What an optimal T2′ certificate looks like

Example 1: fluoramine with the three bonds at N each 40° out of plane, in 6-311G

Fluoramine (FH₂N, SMILES NF), with the three bonds at N each 40° out of plane. Its nuclei are fixed at these points, in Å:
N 0.544 0.474 0
F −0.611 −0.32 0
H3 0.847 −0.216 0.691
H4 0.847 −0.216 −0.691
We keep 14 electrons in 30 localized RHF/6-311G orbitals, and freeze 4 core electrons. Filled in Hartree–Fock: 1 = sp(N), 2 = σ(N–F), 3 = σ(N–H3), 4 = σ(N–H4), 5 = s(F), 6 = p(F), 7 = pz(F). Empty: 8 = σ*(N–F), 9 = σ*(N–H3), 10 = σ*(N–H4). Outer (empty, and beyond the valence shells): 11–18 = s, s′, px, py, pz, px′, py′, pz′ on N; 19–26 = s, s′, px, py, pz, px′, py′, pz′ on F; 27–28 = s, s′ on H3; 29–30 = s, s′ on H4.

H is the Hamiltonian in these orbitals, defined by its integrals rounded to doubles, and E₀ is its lowest singlet energy, in this finite basis and not the continuum. Energies are in millihartree, measured from the Hartree–Fock energy, rounded to −154.89818 hartree. Hartree–Fock means the solution that our iterations reach, which need not be the lowest. Bounds are proved, rounding errors included, and other numbers are only computed. The bounds are rounded outwards, and the windows between them come from the printed numbers. A solve can stop short of its optimum, usually by under 0.1 millihartree, so two solves of the same program can differ slightly.

A lower bound L comes from a semidefinite program that writes H − L as a sum of squares, plus terms that vanish at this electron number and spin. The P, Q and G conditions supply the squares O†O in which O is a sum of terms a_p a_q (P), of terms a†_p a†_q (Q), or of terms a†_p a_q and a constant (G). The T2′ condition supplies (C + u)†(C + u) + (C + v)(C + v)†, whose three-body parts cancel. Here C is a sum of cubic terms a†_p a_q a_r, and u and v are sums of single annihilators. We use the doublet part of T2′, in which C has spin ½ and is a sum of terms E_pq a_r, where E_pq = a†_p↑ a_q↑ + a†_p↓ a_q↓. The dual program minimizes the energy over one- and two-electron density matrices that give the vanishing terms a zero mean and no allowed square a negative one. No real state need have these relaxed density matrices. A square's mean is a quadratic form in its coefficients, so each condition says that this form's matrix has no negative eigenvalue. To write it, we normal-order the terms with respect to Hartree–Fock, and count distinct products of spin-orbital operators as orthonormal.

An upper bound comes from a trial state, for which we try two or more choices of orbitals and starting point, suggested by a rough solve with T2′, and keep the most promising. Apart from the bound, we compute the state's second-order perturbation correction, from a random sample of its terms if there are too many to sum. After the rough solve, each solve starts near the trial state's density matrices or from an earlier solution, so a relaxed value that hardly affects the lower bound can stay too close to the trial state's.

A selected-CI trial state of about 500,000 determinants in natural orbitals gives E₀ ≤ −277.1, and second-order perturbation theory would lower its energy by 1.8. P, Q and G give E₀ ≥ −333.2, so the window between the bounds is 56.1 wide. Adding T2′ gives E₀ ≥ −280.2, a window of 3.1.

Where the energy is. The pair energy of two occupied orbitals is the mean of the terms of H that move an electron from each into the empty orbitals.
pair (a selection) | in the trial state | relaxed, with P, Q and G | relaxed, with T2′ too
1,1: sp(N), sp(N) | −15.1 | −21.2 | −15.5
2,2: σ(N–F), σ(N–F) | −28.8 | −33.4 | −29.0
2,6: σ(N–F), p(F) | −18.3 | −20.2 | −18.5
2,7: σ(N–F), pz(F) | −18.2 | −20.2 | −18.5
4,4: σ(N–H4), σ(N–H4) | −21.7 | −26.8 | −22.0
5,7: s(F), pz(F) | −12.7 | −16.3 | −12.9
6,7: p(F), pz(F) | −18.6 | −19.1 | −18.8

Where the slack is. The certificate isn't unique, since a conserved quantity such as N̂ times an annihilator can be moved between C and u and v. We move all of those out of C, which makes its coefficients traceless. A block's weight is the sum of its squared coefficients, its rank counts its orthogonal squares that weigh over 1 millihartree, and its slack is the mean of its squares in the trial state. The slacks add up to the window, apart from rounding. A spin multiplet of squares counts once in the rank, and in full in the weight. With T2′, the ranks can depend on how many squares our solver starts with, and need not be what the optimum requires. With P, Q and G alone:
block | rank | weight | slack
singlet P | 280 | 170000 | 5.30
triplet P | 211 | 250000 | 7.15
singlet Q | 19 | 2400 | 3.77
triplet Q | 3 | 790 | 1.42
singlet G | 193 | 150000 | 28.42
triplet G | 131 | 140000 | 9.85
With T2′:
block | rank | weight | slack
singlet P | 128 | 14000 | 0.04
triplet P | 108 | 13000 | 0.01
singlet Q | 3 | 180 | 0.02
triplet Q | 0 | under 1 | 0.00
singlet G | 30 | 3300 | 0.26
triplet G | 27 | 1100 | 0.00
T2′ | 34 | 310000 | 2.57

Dressed annihilators. The Hartree–Fock state is annihilated by a_s if s is empty and by a†_s if s is filled. So call a_s the leading term of s, in u if s is empty and in v if it is filled. Let Z be the Gram matrix of the T2′ squares' coefficients, shared equally between the two spins, and let W be its block on the leading terms. Column s of Z W⁻¹ defines a square τ_s with the coefficient 1 on the leading term of s and 0 on the other leading terms. With no repulsion, W could be f − μ on the empty orbitals and μ − f on the filled ones, for the Fock matrix f and a Fermi level μ. The table compares them, for the valence orbitals and one outer orbital of each type. It then gives, in thousandths, the trial state's mean of the leading term's square alone (n_s or 1 − n_s, for one spin), its mean of τ_s, and the mean of τ_s at the relaxed density matrices of P, Q and G, where a negative value is a violation. We start the solver with each W_ss near |f_ss − μ|. We stop it once the bound has settled, so a W_ss that hardly affects the bound can still be well off its optimal value.
orbital (a selection) | f_ss | W_ss | leading term alone | τ_s | τ_s, relaxed
1 sp(N) | −645 | 284 | 14.5 | 0.36 | −5.3
2 σ(N–F) | −958 | 601 | 26.9 | 0.30 | −8.2
3 σ(N–H3) | −860 | 519 | 16.3 | 0.18 | −5.1
4 σ(N–H4) | −860 | 519 | 16.3 | 0.18 | −5.1
5 s(F) | −1352 | 930 | 7.0 | 0.12 | −3.3
6 p(F) | −657 | 258 | 8.4 | 0.15 | 1.5
7 pz(F) | −656 | 257 | 8.4 | 0.14 | 1.1
8 σ*(N–F) | 319 | 113 | 29.9 | 0.37 | −7.5
9 σ*(N–H3) | 488 | 333 | 14.8 | 0.16 | −3.3
10 σ*(N–H4) | 488 | 333 | 14.8 | 0.15 | −3.3
11 outer s(N) | 2776 | 2593 | 3.3 | 0.04 | −0.2
13 outer px(N) | 813 | 665 | 1.7 | 0.05 | −0.5
19 outer s(F) | 2203 | 1992 | 4.1 | 0.04 | −1.4
21 outer px(F) | 1731 | 1563 | 3.9 | 0.04 | −0.9
27 outer s(H3) | 447 | 413 | 0.8 | 0.05 | 0.1

Off the diagonal:
orbitals (a selection) | f_st | W_st
2,5 (occupied) | −371 | 322
3,4 (occupied) | −205 | 185
2,4 (occupied) | −163 | 140
1,4 (occupied) | −145 | 131
11,12 (empty) | 7055 | 6997
19,20 (empty) | −5056 | −5035
23,26 (empty) | −1429 | −1400
22,25 (empty) | −1425 | −1396

Double excitations. If the state has the amplitude t on the excitation i↑ j↓ → a↑ b↓, then to first order τ_a needs the term −t E_bj a_i and τ_i the term t E_jb a_a, in order to vanish on it. First-order perturbation theory with the diagonal of f gives t = −(ai|bj)/Δ, where Δ = f_aa + f_bb − f_ii − f_jj. The trial state's counterpart is ⟨a†_a↑ a†_b↓ a_j↓ a_i↑⟩.
i,j → a,b (a selection) | (ai|bj) | Δ | first-order t | trial state | coefficient in τ_a | in τ_i
1,1 → 8,8: sp(N), sp(N) → σ*(N–F), σ*(N–F) | 62 | 1928 | −0.032 | −0.046 | 0.044 | −0.073
1,1 → 9,9: sp(N), sp(N) → σ*(N–H3), σ*(N–H3) | 40 | 2266 | −0.018 | −0.022 | 0.022 | −0.032
1,1 → 11,11: sp(N), sp(N) → outer s(N), outer s(N) | 69 | 6842 | −0.010 | −0.022 | 0.023 | −0.015
1,1 → 14,14: sp(N), sp(N) → outer py(N), outer py(N) | 72 | 3082 | −0.023 | −0.031 | 0.031 | −0.020
2,2 → 8,8: σ(N–F), σ(N–F) → σ*(N–F), σ*(N–F) | 210 | 2554 | −0.082 | −0.112 | 0.113 | −0.116
2,5 → 8,8: σ(N–F), s(F) → σ*(N–F), σ*(N–F) | −12 | 2948 | 0.004 | 0.024 | −0.031 | 0.026
2,5 → 8,19: σ(N–F), s(F) → σ*(N–F), outer s(F) | −82 | 4832 | 0.017 | 0.019 | −0.019 | 0.022
2,7 → 8,23: σ(N–F), pz(F) → σ*(N–F), outer pz(F) | −81 | 3600 | 0.022 | 0.027 | −0.028 | 0.030
3,3 → 9,9: σ(N–H3), σ(N–H3) → σ*(N–H3), σ*(N–H3) | 176 | 2696 | −0.065 | −0.088 | 0.080 | −0.086
4,2 → 10,8: σ(N–H4), σ(N–F) → σ*(N–H4), σ*(N–F) | 59 | 2625 | −0.022 | −0.025 | 0.023 | −0.024
4,3 → 10,9: σ(N–H4), σ(N–H3) → σ*(N–H4), σ*(N–H3) | 66 | 2696 | −0.024 | −0.026 | 0.025 | −0.025
5,5 → 8,8: s(F), s(F) → σ*(N–F), σ*(N–F) | 54 | 3342 | −0.016 | −0.019 | 0.022 | −0.029
5,5 → 19,19: s(F), s(F) → outer s(F), outer s(F) | 106 | 7110 | −0.015 | −0.020 | 0.018 | −0.020
6,2 → 22,8: p(F), σ(N–F) → outer py(F), σ*(N–F) | 64 | 3666 | −0.017 | −0.021 | 0.023 | −0.021
6,6 → 22,22: p(F), p(F) → outer py(F), outer py(F) | 67 | 4778 | −0.014 | −0.022 | 0.023 | −0.020
7,5 → 23,19: pz(F), s(F) → outer pz(F), outer s(F) | 83 | 5878 | −0.014 | −0.020 | 0.020 | −0.019
7,6 → 23,22: pz(F), p(F) → outer pz(F), outer py(F) | −59 | 4712 | 0.013 | 0.019 | −0.020 | 0.017
7,7 → 23,23: pz(F), pz(F) → outer pz(F), outer pz(F) | 102 | 4646 | −0.022 | −0.035 | 0.036 | −0.033

Other terms. These are the largest coefficients of E_pq a_r in some of the τ_s. Before each we give the integral (sr|pq), to which its product with a†_s contributes.

τ_2, led by σ(N–F):
p,q,r | (sr|pq) | coefficient
24,24,8: outer px′(F), outer px′(F), σ*(N–F) | −329 | 0.24
25,25,8: outer py′(F), outer py′(F), σ*(N–F) | −326 | 0.23
26,26,8: outer pz′(F), outer pz′(F), σ*(N–F) | −319 | 0.22
5,5,8: s(F), s(F), σ*(N–F) | −231 | 0.21
7,7,8: pz(F), pz(F), σ*(N–F) | −224 | 0.21
6,6,8: p(F), p(F), σ*(N–F) | −224 | 0.20
1,1,8: sp(N), sp(N), σ*(N–F) | 146 | −0.19
17,17,8: outer py′(N), outer py′(N), σ*(N–F) | 162 | −0.17

τ_7, led by pz(F):
p,q,r | (sr|pq) | coefficient
26,26,7: outer pz′(F), outer pz′(F), pz(F) | 1091 | −0.18
20,20,7: outer s′(F), outer s′(F), pz(F) | 1231 | −0.16
26,20,5: outer pz′(F), outer s′(F), s(F) | 53 | −0.14
7,7,7: pz(F), pz(F), pz(F) | 913 | −0.12
5,7,5: s(F), pz(F), s(F) | 162 | −0.12
23,23,7: outer pz(F), outer pz(F), pz(F) | 596 | −0.09
12,12,7: outer s′(N), outer s′(N), pz(F) | 359 | 0.09
19,26,5: outer s(F), outer pz′(F), s(F) | 70 | −0.09

τ_23, led by outer pz(F):
p,q,r | (sr|pq) | coefficient
5,5,7: s(F), s(F), pz(F) | 189 | 0.05
24,24,7: outer px′(F), outer px′(F), pz(F) | 246 | 0.04
25,25,7: outer py′(F), outer py′(F), pz(F) | 246 | 0.04
23,7,7: outer pz(F), pz(F), pz(F) | 102 | 0.04
6,6,7: p(F), p(F), pz(F) | 175 | 0.03
7,7,7: pz(F), pz(F), pz(F) | 204 | 0.03
8,2,7: σ*(N–F), σ(N–F), pz(F) | −81 | −0.03
2,2,7: σ(N–F), σ(N–F), pz(F) | 136 | 0.03

How the squares rebuild H. The term a†_s↑ a†_p↓ a_q↓ a_r↑ has the coefficient (sr|pq) in H. The T2′ squares supply it through products of a cubic term with a single operator from u or v, which can carry any of the four indices, and through products of two cubic terms. Up to rounding, the parts in each row add up to the integral.
integral (a selection) | value | single s | single r | single p | single q | two cubic terms | P | Q and G
(2,8|2,8) | 210 | 59 | 15 | 59 | 15 | 39 | 1 | 23
(4,30|10,30) | −91 | −9 | −33 | 1 | −35 | 2 | −16 | 0
(5,7|5,7) | 162 | 50 | 16 | 50 | 16 | 4 | 0 | 26
(5,7|19,23) | 84 | 28 | 13 | 10 | 23 | 10 | 0 | 0
(5,7|19,26) | 70 | 34 | 8 | 0 | 19 | 8 | 0 | 0
(7,26|7,26) | 198 | 5 | 84 | 5 | 84 | 2 | 1 | 17
(7,26|8,24) | −82 | −3 | −35 | 0 | −34 | −2 | 0 | −9
(20,25|20,25) | 126 | 44 | 2 | 44 | 2 | 2 | 32 | 0
(20,26|20,26) | 127 | 43 | 2 | 43 | 2 | 2 | 34 | 0

Example 2: triazene with the three bonds at N1 in one plane, in 6-31G

The definitions and methods carry over from above, with every symbol now referring to this example.

Triazene (H₃N₃, SMILES NN=N, with its heavy atoms numbered from the left), with the three bonds at N1 in one plane. Its nuclei are fixed at these points, in Å:
N1 −0.103 0.147 −1.029
N2 0.027 −0.499 0.111
N3 0.11 0.081 1.177
H4 −0.141 1.167 −1.074
H5 −0.167 −0.393 −1.874
H6 0.072 1.122 1.134
We keep 18 electrons in 30 delocalized RHF/6-31G orbitals, and freeze 6 core electrons. They are named by their main parts. Filled in Hartree–Fock: 1 = σ(N1–N2) + σ(N2–N3) + σ(N3–H6), 2 = σ(N1–N2) + σ(N1–H4) + σ(N1–H5) − σ(N2–N3) − sp(N3) − σ(N3–H6), 3 = σ(N1–N2) − σ(N1–H4) − σ(N1–H5) + sp(N2) − sp(N3) − σ(N3–H6), 4 = σ(N1–N2) − σ(N1–H5) − sp(N2) − σ(N2–N3) + σ(N3–H6), 5 = σ(N1–H4) − σ(N1–H5) + σ(N2–N3) − σ(N3–H6), 6 = p(N1) + π(N2–N3), 7 = σ(N1–H4) − σ(N1–H5) + sp(N2) − σ(N2–N3) + sp(N3), 8 = p(N1) − π(N2–N3), 9 = σ(N1–N2) − sp(N2) + sp(N3) − σ(N3–H6). Empty: 10 = π*(N2–N3), 11 = σ*(N1–N2) + σ*(N1–H4) + σ*(N1–H5), 12 = σ*(N1–N2) − σ*(N3–H6), 13 = σ*(N1–H4) − σ*(N1–H5) + σ*(N2–N3), 14 = σ*(N1–N2) − σ*(N1–H5) − σ*(N2–N3) + σ*(N3–H6), 15 = σ*(N1–N2) + σ*(N2–N3). Outer (empty, and beyond the valence shells): 16–19 = s, px, py, pz on N1; 20–23 = s, px, py, pz on N2; 24–27 = s, px, py, pz on N3; 28 = s on H4; 29 = s on H5; 30 = s on H6.

Energies are in millihartree, measured from the Hartree–Fock energy, rounded to −164.90988 hartree.

A selected-CI trial state of about 500,000 determinants in localized orbitals gives E₀ ≤ −354.7, and second-order perturbation theory would lower its energy by 8.1. P, Q and G give E₀ ≥ −478.2, so the window between the bounds is 123.5 wide. Adding T2′ gives E₀ ≥ −367.3, a window of 12.6.

Where the energy is.
pair (a selection) | in the trial state | relaxed, with P, Q and G | relaxed, with T2′ too
4,9 | −10.3 | −14.3 | −11.1
6,6 | −11.6 | −14.9 | −11.7
6,8 | −13.4 | −15.2 | −13.5
7,9 | −9.2 | −13.2 | −10.0
8,8 | −17.6 | −22.6 | −18.3
8,9 | −10.3 | −14.2 | −11.4

Where the slack is. With P, Q and G alone:
block | rank | weight | slack
singlet P | 218 | 14000 | 10.38
triplet P | 159 | 28000 | 10.43
singlet Q | 29 | 2600 | 9.49
triplet Q | 8 | 1000 | 3.30
singlet G | 201 | 38000 | 68.91
triplet G | 116 | 16000 | 20.91
With T2′:
block | rank | weight | slack
singlet P | 95 | 7000 | 0.17
triplet P | 66 | 4600 | 0.02
singlet Q | 4 | 410 | 0.12
triplet Q | 0 | under 1 | 0.00
singlet G | 18 | 3100 | 1.89
triplet G | 10 | 180 | 0.00
T2′ | 32 | 45000 | 10.31

Dressed annihilators.
orbital (a selection) | f_ss | W_ss | leading term alone | τ_s | τ_s, relaxed
1 | −1451 | 1062 | 7.5 | 0.28 | −5.8
2 | −1208 | 852 | 9.5 | 0.34 | −7.4
3 | −902 | 591 | 13.1 | 0.50 | −10.9
4 | −765 | 472 | 15.8 | 0.61 | −10.4
5 | −748 | 461 | 14.7 | 0.57 | −9.2
6 | −608 | 327 | 24.4 | 0.83 | −12.5
7 | −540 | 235 | 14.2 | 0.92 | −7.9
8 | −398 | 145 | 36.2 | 1.55 | −11.8
9 | −397 | 116 | 20.7 | 1.76 | 1.7
10 | 219 | 72 | 50.0 | 1.88 | −24.6
11 | 449 | 299 | 13.6 | 0.81 | −7.1
12 | 506 | 338 | 15.6 | 0.68 | −6.6
13 | 609 | 418 | 12.0 | 0.48 | −5.0
14 | 683 | 468 | 13.9 | 0.47 | −7.4
15 | 924 | 680 | 11.9 | 0.39 | −7.5
16 | 1363 | 1181 | 1.3 | 0.12 | −0.5
17 | 919 | 745 | 7.2 | 0.23 | −1.1
28 | 848 | 704 | 1.1 | 0.17 | 0.0

Off the diagonal:
orbitals (a selection) | f_st | W_st
12,30 (empty) | −335 | −280
13,28 (empty) | 267 | 222
13,29 (empty) | −244 | −201
11,29 (empty) | 219 | 181

Double excitations.
i,j → a,b (a selection) | (ai|bj) | Δ | first-order t | trial state | coefficient in τ_a | in τ_i
2,5 → 11,13 | 52 | 3014 | −0.017 | −0.019 | 0.013 | −0.017
3,3 → 10,10 | 40 | 2242 | −0.018 | −0.019 | 0.020 | −0.026
3,3 → 12,12 | 54 | 2816 | −0.019 | −0.023 | 0.019 | −0.023
3,9 → 10,10 | −23 | 1737 | 0.013 | 0.020 | −0.020 | 0.026
4,4 → 12,12 | 58 | 2542 | −0.023 | −0.026 | 0.025 | −0.027
4,4 → 14,14 | 59 | 2896 | −0.020 | −0.023 | 0.024 | −0.022
4,6 → 15,10 | −53 | 2516 | 0.021 | 0.020 | −0.022 | 0.021
4,9 → 12,12 | −29 | 2174 | 0.013 | 0.019 | −0.018 | 0.018
5,5 → 11,11 | 44 | 2394 | −0.018 | −0.023 | 0.020 | −0.023
5,5 → 13,13 | 86 | 2714 | −0.032 | −0.036 | 0.036 | −0.033
5,8 → 13,10 | −39 | 1974 | 0.020 | 0.018 | −0.020 | 0.020
6,6 → 10,10 | 112 | 1654 | −0.068 | −0.076 | 0.067 | −0.089
6,8 → 10,10 | −56 | 1444 | 0.039 | 0.055 | −0.050 | 0.054
8,4 → 10,12 | −32 | 1888 | 0.017 | 0.018 | −0.020 | 0.020
8,6 → 17,17 | 56 | 2844 | −0.020 | −0.021 | 0.022 | −0.008
8,8 → 10,10 | 107 | 1234 | −0.087 | −0.117 | 0.119 | −0.129
8,8 → 17,17 | 71 | 2634 | −0.027 | −0.028 | 0.031 | −0.007
9,8 → 11,10 | −20 | 1463 | 0.014 | 0.019 | −0.024 | 0.025
9,9 → 10,10 | 28 | 1232 | −0.023 | −0.038 | 0.043 | −0.059
9,9 → 12,12 | 48 | 1806 | −0.027 | −0.037 | 0.041 | −0.041

Other terms.

τ_5:
p,q,r | (sr|pq) | coefficient
28,28,11 | −67 | 0.06
28,28,13 | −31 | 0.06
28,11,28 | −34 | 0.05
29,29,11 | 53 | −0.05
28,13,28 | −32 | 0.05
28,28,5 | 344 | −0.05
29,13,29 | −23 | 0.05
29,11,29 | 23 | −0.05

τ_9:
p,q,r | (sr|pq) | coefficient
30,30,12 | −78 | 0.17
26,26,9 | 391 | −0.13
30,12,30 | −34 | 0.13
27,27,7 | 105 | −0.13
27,27,9 | 391 | −0.12
22,22,7 | −88 | 0.11
26,26,7 | 84 | −0.11
28,28,11 | 39 | −0.10

How the squares rebuild H.
integral (a selection) | value | single s | single r | single p | single q | two cubic terms | P | Q and G
(1,2|1,2) | 139 | 21 | 9 | 21 | 9 | 36 | 0 | 44
(1,2|8,10) | −83 | −18 | 0 | −19 | −7 | −26 | 0 | −13
(1,2|13,15) | −92 | −18 | −8 | −7 | −16 | −35 | 0 | −10
(6,8|6,8) | 141 | 28 | 7 | 28 | 7 | 40 | 0 | 31
(6,8|10,8) | −91 | −1 | −15 | −9 | −26 | −27 | 0 | −13
(6,8|13,15) | −87 | −19 | −6 | −4 | −10 | −36 | 0 | −9
(6,10|6,10) | 112 | 31 | 6 | 31 | 6 | 17 | 1 | 20
(8,10|8,10) | 107 | 21 | 9 | 21 | 9 | 27 | 1 | 19
(8,10|12,14) | −71 | −17 | −6 | −2 | −11 | −25 | 0 | −11
(11,13|11,13) | 105 | 4 | 15 | 4 | 15 | 15 | 50 | 1
(20,21|20,21) | 94 | 5 | 3 | 5 | 3 | 14 | 63 | 1

Example 3: hydrazoic acid with its N2–N1–H angle at 75°, in 3-21G

The definitions and methods carry over from above, with every symbol now referring to this example.

Hydrazoic acid (HN₃, SMILES N=[N+]=[N-], with its heavy atoms numbered from the left), with its N2–N1–H angle set to 75°. Its nuclei are fixed at these points, in Å:
N1 0.132 −1.109 0
N2 −0.032 0.066 0
N3 0.023 1.184 0
H −0.864 −0.986 0
We keep 16 electrons in 26 localized RHF/3-21G orbitals, and freeze 6 core electrons. Filled in Hartree–Fock: 1 = sp(N1), 2 = σ(N1–N2), 3 = πz(N1–N2), 4 = σ(N1–H), 5 = σ(N2–N3), 6 = π(N2–N3), 7 = πz(N2–N3), 8 = sp(N3). Empty: 9 = σ*(N1–N2), 10 = πz*(N1–N2–N3), 11 = σ*(N1–H), 12 = π*(N2–N3), 13 = σ*(N2–N3). Outer (empty, and beyond the valence shells): 14–17 = s, px, py, pz on N1; 18–21 = s, px, py, pz on N2; 22–25 = s, px, py, pz on N3; 26 = s on H.

Energies are in millihartree, measured from the Hartree–Fock energy, rounded to −162.79316 hartree.

A selected-CI trial state of about 2 million determinants in localized orbitals gives E₀ ≤ −369.2, and second-order perturbation theory would lower its energy by 2.3. P, Q and G give E₀ ≥ −472.3, so the window between the bounds is 103.1 wide. Adding T2′ gives E₀ ≥ −375.2, a window of 6.0.

Where the energy is.
pair (a selection) | in the trial state | relaxed, with P, Q and G | relaxed, with T2′ too
1,3: sp(N1), πz(N1–N2) | −17.4 | −21.8 | −17.8
2,3: σ(N1–N2), πz(N1–N2) | −18.3 | −22.5 | −18.5
3,3: πz(N1–N2), πz(N1–N2) | −18.6 | −23.5 | −18.8
3,4: πz(N1–N2), σ(N1–H) | −18.3 | −23.9 | −18.7
4,4: σ(N1–H), σ(N1–H) | −20.2 | −26.6 | −20.6
5,6: σ(N2–N3), π(N2–N3) | −20.1 | −24.9 | −20.4
5,7: σ(N2–N3), πz(N2–N3) | −18.8 | −23.4 | −19.1
6,6: π(N2–N3), π(N2–N3) | −21.5 | −25.5 | −21.9
6,7: π(N2–N3), πz(N2–N3) | −31.9 | −37.8 | −32.4

Where the slack is. With P, Q and G alone:
block | rank | weight | slack
singlet P | 160 | 16000 | 8.95
triplet P | 116 | 35000 | 9.06
singlet Q | 26 | 2900 | 8.81
triplet Q | 7 | 1300 | 4.08
singlet G | 152 | 39000 | 52.74
triplet G | 88 | 17000 | 19.27
With T2′:
block | rank | weight | slack
singlet P | 57 | 4100 | 0.05
triplet P | 33 | 1900 | 0.01
singlet Q | 3 | 350 | 0.10
triplet Q | 0 | under 1 | 0.00
singlet G | 18 | 3500 | 0.88
triplet G | 7 | 110 | 0.00
T2′ | 27 | 53000 | 4.83

Dressed annihilators.
orbital (a selection) | f_ss | W_ss | leading term alone | τ_s | τ_s, relaxed
1 sp(N1) | −681 | 335 | 17.4 | 0.65 | −10.8
2 σ(N1–N2) | −1306 | 900 | 12.0 | 0.23 | −8.0
3 πz(N1–N2) | −500 | 199 | 31.9 | 1.06 | −8.3
4 σ(N1–H) | −771 | 467 | 21.9 | 0.46 | −11.2
5 σ(N2–N3) | −1420 | 989 | 9.9 | 0.17 | −6.0
6 π(N2–N3) | −691 | 367 | 31.8 | 0.58 | −9.4
7 πz(N2–N3) | −635 | 313 | 31.5 | 0.68 | −6.0
8 sp(N3) | −725 | 333 | 11.0 | 0.50 | −7.6
9 σ*(N1–N2) | 852 | 632 | 13.5 | 0.29 | −6.9
10 πz*(N1–N2–N3) | 228 | 127 | 55.1 | 1.25 | −27.4
11 σ*(N1–H) | 512 | 354 | 12.3 | 0.25 | −2.4
12 π*(N2–N3) | 215 | 93 | 47.0 | 1.61 | −16.6
13 σ*(N2–N3) | 1051 | 838 | 10.7 | 0.20 | −5.6
14 outer s(N1) | 2448 | 2179 | 2.1 | 0.03 | −0.3
15 outer px(N1) | 1414 | 1205 | 2.1 | 0.05 | −0.5
26 outer s(H) | 966 | 819 | 1.1 | 0.05 | 0.1

Off the diagonal:
orbitals (a selection) | f_st | W_st
2,4 (occupied) | −231 | 208
5,8 (occupied) | −205 | 180
1,2 (occupied) | −201 | 176
3,7 (occupied) | −164 | 134
11,26 (empty) | 371 | 308
13,18 (empty) | −303 | −270
13,24 (empty) | −297 | −240
18,22 (empty) | −285 | −269

Double excitations.
i,j → a,b (a selection) | (ai|bj) | Δ | first-order t | trial state | coefficient in τ_a | in τ_i
1,1 → 9,9: sp(N1), sp(N1) → σ*(N1–N2), σ*(N1–N2) | 57 | 3066 | −0.019 | −0.025 | 0.029 | −0.032
1,1 → 12,12: sp(N1), sp(N1) → π*(N2–N3), π*(N2–N3) | 39 | 1792 | −0.022 | −0.029 | 0.034 | −0.037
2,2 → 9,9: σ(N1–N2), σ(N1–N2) → σ*(N1–N2), σ*(N1–N2) | 178 | 4316 | −0.041 | −0.047 | 0.046 | −0.048
2,3 → 9,10: σ(N1–N2), πz(N1–N2) → σ*(N1–N2), πz*(N1–N2–N3) | 107 | 2886 | −0.037 | −0.038 | 0.038 | −0.044
3,1 → 10,12: πz(N1–N2), sp(N1) → πz*(N1–N2–N3), π*(N2–N3) | −47 | 1624 | 0.029 | 0.035 | −0.035 | 0.048
3,3 → 10,10: πz(N1–N2), πz(N1–N2) → πz*(N1–N2–N3), πz*(N1–N2–N3) | 126 | 1456 | −0.087 | −0.100 | 0.108 | −0.137
3,3 → 17,17: πz(N1–N2), πz(N1–N2) → outer pz(N1), outer pz(N1) | 99 | 3752 | −0.026 | −0.026 | 0.031 | −0.010
3,4 → 10,11: πz(N1–N2), σ(N1–H) → πz*(N1–N2–N3), σ*(N1–H) | 53 | 2011 | −0.026 | −0.024 | 0.026 | −0.031
3,4 → 10,12: πz(N1–N2), σ(N1–H) → πz*(N1–N2–N3), π*(N2–N3) | 55 | 1714 | −0.032 | −0.035 | 0.045 | −0.051
3,7 → 10,10: πz(N1–N2), πz(N2–N3) → πz*(N1–N2–N3), πz*(N1–N2–N3) | −17 | 1591 | 0.011 | 0.040 | −0.046 | 0.041
4,4 → 11,11: σ(N1–H), σ(N1–H) → σ*(N1–H), σ*(N1–H) | 165 | 2566 | −0.064 | −0.080 | 0.078 | −0.069
4,4 → 12,12: σ(N1–H), σ(N1–H) → π*(N2–N3), π*(N2–N3) | 44 | 1972 | −0.022 | −0.028 | 0.041 | −0.035
4,6 → 12,12: σ(N1–H), π(N2–N3) → π*(N2–N3), π*(N2–N3) | 26 | 1892 | −0.014 | −0.032 | 0.039 | −0.034
5,5 → 13,13: σ(N2–N3), σ(N2–N3) → σ*(N2–N3), σ*(N2–N3) | 177 | 4942 | −0.036 | −0.040 | 0.037 | −0.039
6,5 → 12,13: π(N2–N3), σ(N2–N3) → π*(N2–N3), σ*(N2–N3) | 129 | 3377 | −0.038 | −0.037 | 0.037 | −0.040
6,6 → 12,12: π(N2–N3), π(N2–N3) → π*(N2–N3), π*(N2–N3) | 160 | 1812 | −0.088 | −0.107 | 0.102 | −0.116
6,7 → 10,12: π(N2–N3), πz(N2–N3) → πz*(N1–N2–N3), π*(N2–N3) | −14 | 1769 | 0.008 | 0.024 | −0.015 | 0.022
7,4 → 10,12: πz(N2–N3), σ(N1–H) → πz*(N1–N2–N3), π*(N2–N3) | −28 | 1849 | 0.015 | 0.026 | −0.032 | 0.032
7,5 → 10,13: πz(N2–N3), σ(N2–N3) → πz*(N1–N2–N3), σ*(N2–N3) | −122 | 3334 | 0.037 | 0.036 | −0.035 | 0.041
7,6 → 10,12: πz(N2–N3), π(N2–N3) → πz*(N1–N2–N3), π*(N2–N3) | −121 | 1769 | 0.068 | 0.067 | −0.070 | 0.082
7,7 → 10,10: πz(N2–N3), πz(N2–N3) → πz*(N1–N2–N3), πz*(N1–N2–N3) | 143 | 1726 | −0.083 | −0.094 | 0.092 | −0.112
8,8 → 10,10: sp(N3), sp(N3) → πz*(N1–N2–N3), πz*(N1–N2–N3) | 48 | 1906 | −0.025 | −0.028 | 0.033 | −0.045
8,8 → 12,12: sp(N3), sp(N3) → π*(N2–N3), π*(N2–N3) | 69 | 1880 | −0.037 | −0.044 | 0.050 | −0.071

Other terms.

τ_3, led by πz(N1–N2):
p,q,r | (sr|pq) | coefficient
1,1,10: sp(N1), sp(N1), πz*(N1–N2–N3) | 159 | −0.21
14,14,10: outer s(N1), outer s(N1), πz*(N1–N2–N3) | 140 | −0.19
17,17,3: outer pz(N1), outer pz(N1), πz(N1–N2) | 553 | −0.19
17,17,10: outer pz(N1), outer pz(N1), πz*(N1–N2–N3) | 153 | −0.19
25,25,10: outer pz(N3), outer pz(N3), πz*(N1–N2–N3) | −106 | 0.17
8,8,10: sp(N3), sp(N3), πz*(N1–N2–N3) | −115 | 0.17
16,16,10: outer py(N1), outer py(N1), πz*(N1–N2–N3) | 121 | −0.16
15,15,10: outer px(N1), outer px(N1), πz*(N1–N2–N3) | 119 | −0.16

τ_4, led by σ(N1–H):
p,q,r | (sr|pq) | coefficient
26,26,4: outer s(H), outer s(H), σ(N1–H) | 516 | −0.17
26,11,26: outer s(H), σ*(N1–H), outer s(H) | −76 | 0.17
26,26,11: outer s(H), outer s(H), σ*(N1–H) | −116 | 0.16
11,11,4: σ*(N1–H), σ*(N1–H), σ(N1–H) | 637 | −0.15
26,11,11: outer s(H), σ*(N1–H), σ*(N1–H) | −33 | 0.12
8,8,12: sp(N3), sp(N3), π*(N2–N3) | −86 | 0.10
23,23,12: outer px(N3), outer px(N3), π*(N2–N3) | −78 | 0.10
11,11,12: σ*(N1–H), σ*(N1–H), π*(N2–N3) | 86 | −0.09

τ_7, led by πz(N2–N3):
p,q,r | (sr|pq) | coefficient
8,8,10: sp(N3), sp(N3), πz*(N1–N2–N3) | 157 | −0.20
25,25,10: outer pz(N3), outer pz(N3), πz*(N1–N2–N3) | 134 | −0.18
22,22,10: outer s(N3), outer s(N3), πz*(N1–N2–N3) | 130 | −0.17
8,10,8: sp(N3), πz*(N1–N2–N3), sp(N3) | 51 | −0.14
25,10,25: outer pz(N3), πz*(N1–N2–N3), outer pz(N3) | 67 | −0.14
24,24,10: outer py(N3), outer py(N3), πz*(N1–N2–N3) | 106 | −0.13
23,23,10: outer px(N3), outer px(N3), πz*(N1–N2–N3) | 111 | −0.13
7,10,10: πz(N2–N3), πz*(N1–N2–N3), πz*(N1–N2–N3) | 143 | −0.11

τ_9, led by σ*(N1–N2):
p,q,r | (sr|pq) | coefficient
1,1,1: sp(N1), sp(N1), sp(N1) | −42 | −0.09
16,16,1: outer py(N1), outer py(N1), sp(N1) | −43 | −0.08
8,8,8: sp(N3), sp(N3), sp(N3) | −28 | −0.07
1,1,2: sp(N1), sp(N1), σ(N1–N2) | 121 | 0.06
24,24,8: outer py(N3), outer py(N3), sp(N3) | −19 | −0.05
2,2,9: σ(N1–N2), σ(N1–N2), σ*(N1–N2) | 779 | 0.05
14,14,1: outer s(N1), outer s(N1), sp(N1) | −13 | −0.05
5,5,5: σ(N2–N3), σ(N2–N3), σ(N2–N3) | 61 | 0.05

How the squares rebuild H.
integral (a selection) | value | single s | single r | single p | single q | two cubic terms | P | Q and G
(1,3|14,17) | 75 | 32 | 22 | 2 | 9 | 10 | 0 | 0
(2,9|2,9) | 178 | 40 | 31 | 40 | 31 | 5 | 1 | 29
(3,7|6,12) | 60 | 1 | 7 | 17 | 4 | 18 | 0 | 13
(3,7|10,7) | −69 | 3 | −22 | −8 | −21 | −10 | 0 | −11
(4,26|11,26) | −76 | −14 | −22 | 1 | −25 | 2 | −16 | −1
(5,6|5,6) | 81 | 22 | 9 | 22 | 9 | 8 | 0 | 11
(5,7|5,7) | 78 | 19 | 10 | 19 | 10 | 8 | 0 | 12
(5,13|5,13) | 177 | 38 | 34 | 38 | 34 | 3 | 1 | 29
(6,12|19,12) | −80 | −16 | 0 | −32 | 5 | −19 | 0 | −19
(11,26|11,26) | 93 | −1 | −3 | −1 | −3 | −4 | 104 | 1
(14,17|14,17) | 92 | 4 | 8 | 4 | 8 | 28 | 39 | 0